The best order of 4 unequal ions in a quartic well

4 classical particles move on the x axis: 2 of kind A (charge q = 1, trap energy 0.25x⁴), 1 of kind B (charge q = 6, trap energy 1.5x⁴) and 1 of kind C (charge q = 9, trap energy 2.25x⁴). A pair at distance r adds qq′/r. Find the order in the ground state, and enclose its energy E₀.

Bounds, including the cost of other orders, are rounded outwards (lower ones down, upper ones up), and the closest rival's energy down and its slack up. Percentages come from the printed bounds.

In a fixed order each pair energy is convex in x′ − x, so it lies above its tangent at trial positions, a constant force qq′/r². The particles then decouple. With G the net force on one from the others, minimizing qx⁴/4 − Gx gives E ≥ E_trial − Σ [qx⁴/4 − Gx + ¾(G⁴/q)^(1/3)] for that whole order. Take BAAC at −1.42, −0.47, 0.06, 1.24. For each later particle, a row gives the distance, the pair energy and the force on that particle.
B₁ | 0.95, 6.316, 6.648 | 1.48, 4.054, 2.739 | 2.66, 20.301, 7.632
A₂ | 0.53, 1.887, 3.56 | 1.71, 5.263, 3.078
A₃ | 1.18, 7.627, 6.464
particle | G | qx³ | slack
B₁ | −17.019 | −17.18 | 0.000357
A₂ | 0.01 | −0.104 | 0.0185
A₃ | −0.165 | 0.0002 | 0.0778
C₄ | 17.174 | 17.16 | 2.49×10⁻⁶
The rows' pair energies sum to 30.671 + 7.15 + 7.627, and the trap adds 11.430. The minimum for BAAC is therefore in [56.781, 56.879].

trial for BAAC | lower | upper | gap/E₀
equal spacing 0.9 from −1.45, matched to the equilibrium | 37 | 59 | 39%
equilibrium rounded to 0.1 | 52.7 | 57.1 | 7.7%
equilibrium rounded to 0.01 | 56.781 | 56.879 | 0.17%
equilibrium rounded to 0.001 | 56.877335 | 56.877389 | 9.5×10⁻⁵%

The closest rival, ABAC, taken at −2.02, −1.11, −0.05, 1.22, has the unbalanced forces −0.118, 0.165, 0.018, 0.041, so it can't go below its energy less its slack, 57.225 − 0.006 = 57.219. Certifying all 6 orders (up to reflection) at their equilibria, in interval arithmetic, took under 0.01 s.
rank | order | spacings | E, at least
1 | BAAC | 0.95, 0.52, 1.18 | 56.877386
2 | ABAC | 0.92, 1.06, 1.27 | 57.225
3 | ACAB | 1.08, 1.29, 1.04 | 57.95
4 | AABC | 0.46, 0.87, 1.97 | 58.74
5 | ABCA | 0.93, 1.99, 1.09 | 58.78
6 | AACB | 0.46, 1.04, 1.95 | 60.20
The first equilibrium's energy is at most 56.877387. So 56.877386 ≤ E₀ ≤ 56.877387, and the ground state is BAAC. Any inequivalent order costs at least 0.34 more, about 0.60% of E₀.